Positive kernels for the spin-½ chain with XX couplings (1/r)(1/2)^(r − 1) and a transverse field

Each site n ∈ ℤ has a spin Sₙ of length ½ (ħ = 1), and

H = Σₙ Σᵣ J(r) (SˣₙSˣₙ₊ᵣ + SʸₙSʸₙ₊ᵣ) + Σₙ [−0.25 Sᶻₙ],

with J(r) = (1/r)(1/2)^(r − 1) for every r ≥ 1. Bound the ground-state energy per site, e, with no cut-off on the range.

Bounds are rounded outwards (lower ones down, upper ones up), and each term of a lower bound, such as the self-energy, is rounded down. Gaps and percentages come from the printed numbers.

For a block of ℓ adjacent spins with total spin T, let Q(ℓ) = (Tˣ)² + (Tʸ)² ≥ 0. Summed over positions, it holds each pair at distance r < ℓ with weight 2(ℓ − r), and each [(Sˣₙ)² + (Sʸₙ)²] with weight ℓ. Since J = 1, 1/4, 1/12, 1/32, 1/80, 1/192, … is convex, the numbers a(ℓ) = [J(ℓ − 1) − 2J(ℓ) + J(ℓ + 1)]/2 are positive: a(4) = 1/60, a(5) = 11/1920, a(6) ≈ 0.00216, a(7) ≈ 0.000860, …. Per site, the sum of a(ℓ)Q(ℓ) over ℓ ≥ 4 is ½G(0) [(Sˣₙ)² + (Sʸₙ)²] + Σᵣ G(r) [SˣₙSˣₙ₊ᵣ + SʸₙSʸₙ₊ᵣ], where G equals J for r ≥ 3 and continues inwards along a straight line, G(2) = 13/96, G(1) = 3/16 and G(0) = 23/96. G is called a positive kernel because this operator is nonnegative. Odd blocks have half-integer spin and Q ≥ 1/2, so it is even at least (1/2)[a(5) + a(7) + …] ≥ 0.0033.

Taking that operator out of H leaves J − G = 13/16 at r = 1 and 11/96 at r = 2, the short-range terms, and the self-energy −(23/192) [(Sˣₙ)² + (Sʸₙ)²] = −23/384. Apart from that constant, this is the sum of the translates of

K = (13/32) (Sˣ₁Sˣ₂ + Sʸ₁Sʸ₂ + Sˣ₂Sˣ₃ + Sʸ₂Sʸ₃) + (11/96) (Sˣ₁Sˣ₃ + Sʸ₁Sʸ₃) − (1/12) (Sᶻ₁ + Sᶻ₂ + Sᶻ₃),

and so at least K's lowest level per site. The sectors of K begin at 0.125 for total Sᶻ = −3/2 (1 state), −0.218 for −½ (3), −0.30171 for ½ (3) and −0.125 for 3/2 (1). So e ≥ −0.3018 − 0.0599 + 0.0033 = −0.3584.

A matrix-product state of bond dimension 24, with blocks of over 49 spins bounded piecewise by Cauchy–Schwarz, gives e ≤ −0.2910. It has ⟨Q(4)⟩ = 0.57, ⟨Q(5)⟩ = 0.76, ⟨Q(6)⟩ = 0.75, ⟨Q(7)⟩ = 0.92 and ⟨Q(12)⟩ = 1.29. Its Σ a(ℓ)[⟨Q(ℓ)⟩ − min Q(ℓ)] over 4 ≤ ℓ ≤ 49 is 0.0136, which is 20% of the gap from −0.2910 down to −0.3584.

Using only blocks with ℓ ≥ 6 gives G(0), …, G(4) ≈ 0.0490, 0.0417, 0.0344, 0.0271, 0.01979, so J − G ≈ 0.9583, 0.2156, 0.0562, 0.0115. Sharing each remaining term unevenly among its copies on five spins gives

K = 0.19 (Sˣ₁Sˣ₂ + Sʸ₁Sʸ₂) + 0.28915 (Sˣ₂Sˣ₃ + Sʸ₂Sʸ₃) + 0.28915 (Sˣ₃Sˣ₄ + Sʸ₃Sʸ₄) + 0.19 (Sˣ₄Sˣ₅ + Sʸ₄Sʸ₅) + 0.115 (Sˣ₁Sˣ₃ + Sʸ₁Sʸ₃) − 0.0144 (Sˣ₂Sˣ₄ + Sʸ₂Sʸ₄) + 0.115 (Sˣ₃Sˣ₅ + Sʸ₃Sʸ₅) + 0.0281 (Sˣ₁Sˣ₄ + Sʸ₁Sʸ₄) + 0.0281 (Sˣ₂Sˣ₅ + Sʸ₂Sʸ₅) + 0.0115 (Sˣ₁Sˣ₅ + Sʸ₁Sʸ₅) − 0.005 Sᶻ₁ − 0.085 Sᶻ₂ − 0.07 Sᶻ₃ − 0.085 Sᶻ₄ − 0.005 Sᶻ₅.

The lowest sectors of K begin at −0.163 for total Sᶻ = −3/2, −0.295 for −½, −0.2964 for ½ and −0.259 for 3/2. So e ≥ −0.2964 − 0.0123 (self-energy) + 0.0005 (odd blocks) − 0.0001 (rounding of the couplings) = −0.3083.

Below, couplings that fit in a cluster are bounded by minimizing over density matrices with equal left and right marginals. The longer ones are each set to their least value, −0.5 J(r), or absorbed in a kernel that equals J at those distances. It is the straight line, or an optimized one that may hold any squares of weighted sums of 25 adjacent spins and reweight the odd blocks. A gap is the distance to −0.2910 as a fraction of |e| ≈ 0.2910.

spins | ΣJ beyond the cluster | bond by bond | gap | straight line | gap | optimized | gap | its time
3 | 0.14 | −0.374 | 29% | −0.333 | 14% | −0.329 | 13% | 0.1 s
4 | 0.053 | −0.353 | 21% | −0.316 | 8.6% | −0.316 | 8.6% | 0.2 s
5 | 0.022 | −0.314 | 7.9% | −0.308 | 5.8% | −0.307 | 5.5% | 0.2 s
6 | 0.0092 | −0.306 | 5.2% | −0.3006 | 3.3% | −0.3005 | 3.3% | 0.3 s
7 | 0.0040 | −0.3009 | 3.4% | −0.3000 | 3.1% | −0.2998 | 3.0% | 0.4 s
8 | 0.0018 | −0.2971 | 2.1% | −0.2963 | 1.8% | −0.2962 | 1.8% | 3 s

Altogether −0.2962 ≤ e ≤ −0.2910. The lower bound comes from the table's optimized entry for eight spins, by a separate certificate that is not printed. On eight spins the optimized kernel leaves a gap of 0.0052, 1.2 times smaller than the 0.0061 from bounding far bonds one by one. The kernels there, and the uncertified means of SˣₙSˣₙ₊ᵣ + SʸₙSʸₙ₊ᵣ, are:

r | J | straight-line G | optimized G | mean with the optimized G | in the trial state
0 | – | 0.00532 | 0.00262 | – | –
1 | 1.0 | 0.00477 | 0.00198 | −0.314 | −0.307
2 | 0.25 | 0.00423 | 0.00121 | 0.179 | 0.171
3 | 0.083 | 0.00369 | 0.00080 | −0.152 | −0.134
4 | 0.031 | 0.00315 | 0.00064 | 0.140 | 0.113
5 | 0.013 | 0.00260 | 0.00083 | −0.137 | −0.096
6 | 0.0052 | 0.00206 | 0.00104 | 0.155 | 0.088
7 | 0.0022 | 0.00152 | 0.00122 | −0.172 | −0.078